The second electron miniband of a CdZnSe/ZnSe superlattice with six layers in 15.7 nm

At zero in-plane momentum, an electron's envelope u(z) has H = −(d/dz) p (d/dz) + V, with p = (38.1/m) meV nm² for a relative mass m. These model layers repeat without end:

layer | material | d (nm) | V (meV) | m
1 | ZnSe | 1.5 | 250 | 0.16
2 | Cd0.3Zn0.7Se | 5 | 0 | 0.14
3 | Cd0.15Zn0.85Se | 2 | 120 | 0.15
4 | ZnSe | 1.2 | 250 | 0.16
5 | Cd0.3Zn0.7Se | 3.5 | 0 | 0.14
6 | Cd0.15Zn0.85Se | 2.5 | 120 | 0.15

Enclose miniband 2 for all Bloch vectors, in meV.

All bounds are rounded outwards (lower ones down, upper ones up). Widths, gaps and percentages come from the printed bounds.

A free (Neumann) cut lets u jump, so it can only lower the levels. A hard (Dirichlet) one forces u = 0, and can only raise them. Neither leaves any dependence on the Bloch vector. Cutting all six interfaces leaves boxes with levels V + p(jπ/d)², from j = 0 if free and j = 1 if hard. Here p ≈ 238.13, 272.14, 254.0, 238.13, 272.14, 254.0 and pπ²/d² ≈ 1045, 107.4, 626.7, 1632, 219.3, 401.1. Rounded outwards, the free levels start 0, 0, 107 and the hard ones 108, 220, 430.

Cutting through the middles of layers 1 and 4 leaves two wells.

between layers | lowest free levels ≥ | lowest hard levels ≤
1 and 4 | 38.2, 139.4 | 51.2, 193.2
4 and 1 | 53.4, 177.4 | 80.8, 262.7

Sorted, these put miniband 2 in [53.4, 80.8] and miniband 3 above 139.4, which proves a gap between them.

Each level is certified by a count. A layer's solution with end values u and w gives ⟨H − E⟩ = a(u² + w²) − 2buw, where q = √(|E − V|/p), a = pq cot qd and b = pq/sin qd (hyperbolic if E < V). Adding these forms gives an exact Schur complement, a cyclic matrix in which neighbouring interfaces couple by −b (the last by +b if u is antiperiodic). So the levels below E number Σ ⌊qd/π⌋, over layers with E > V, plus that matrix's negative pivots (Wittrick–Williams).

By Floquet theory the bottom of miniband 2 is the second antiperiodic level. At E = 65.4, with p and q unrounded in the later columns:

layer | E − V | q | qd | a | b
1 | −184.6 | 0.8805 | 1.321 | 241.84 | 120.53
2 | 65.4 | 0.4902 | 2.451 | −161.48 | 209.46
3 | −54.6 | 0.4636 | 0.927 | 161.47 | 110.47
4 | −184.6 | 0.8805 | 1.057 | 267.31 | 165.82
5 | 65.4 | 0.4902 | 1.716 | −19.48 | 134.82
6 | −54.6 | 0.4636 | 1.159 | 143.48 | 81.97

From the interface before layer 1, the diagonal is 385.32, 80.36, −0.01, 428.78, 247.83, 124.00 and the corner entry 81.97. These rounded entries have pivots 385, 42.7, −1029, 441, 185, 0.58, of the same signs as the exact ones, so the count is 0 + 1 = 1 and the bottom is above 65.4.

The top of miniband 2 is the second periodic level. At E = 67.8:

layer | E − V | q | qd | a | b
1 | −182.2 | 0.8747 | 1.312 | 240.86 | 120.94
2 | 67.8 | 0.4991 | 2.496 | −180.20 | 225.66
3 | −52.2 | 0.4533 | 0.907 | 160.03 | 111.14
4 | −182.2 | 0.8747 | 1.050 | 266.47 | 166.19
5 | 67.8 | 0.4991 | 1.747 | −24.18 | 137.97
6 | −52.2 | 0.4533 | 1.133 | 141.78 | 82.72

From the interface before layer 1, the diagonal is 382.64, 60.66, −20.17, 426.50, 242.29, 117.60 and the corner entry −82.72. These rounded entries have pivots 383, 22.4, −2290, 432, 178, −0.20, of the same signs as the exact ones, so the count is 0 + 2 = 2 and the top is below 67.8.

Bisecting on the same count gives the levels for each choice of cut:

cut at | bottom ≥ | top ≤ | excess over the last row's width | time
every interface | 0 | 220 | 9549% | –
every barrier | 53.4 | 80.8 | 1102% | 0.3 s
middle of layer 1 only | 65.20 | 67.82 | 15% | 92 ms on average
middle of layer 2 only | 49.2 | 141.5 | 3948% | –
middle of layer 3 only | 64.30 | 68.01 | 63% | –
middle of layer 4 only | 54.3 | 79.5 | 1005% | –
middle of layer 5 only | 58.2 | 150.8 | 3961% | –
middle of layer 6 only | 55.5 | 79.9 | 970% | –
no cut | 65.49 | 67.77 | – | 80 ms

The free cut in layer 4 loses about 11 at the bottom. Adding γu² just after it and subtracting γu² just before it changes nothing in the uncut crystal, but makes the bound 61.86 at γ = 89, 65.48 at γ = 180 and 47.38 at γ = 360 meV nm. These γ are chosen from the uncut crystal's edge state, as about half, once and twice its p(du/dz)/u ≈ 178 there.

With no cut, the bottom is also at most 65.50 and the top at least 67.76, so the width lies in [2.26, 2.28]. Miniband 1 ends in [44.32, 44.33], so the gap below lies in [21.16, 21.18]. Miniband 3 starts in [151.31, 151.32], so the gap above lies in [83.54, 83.56].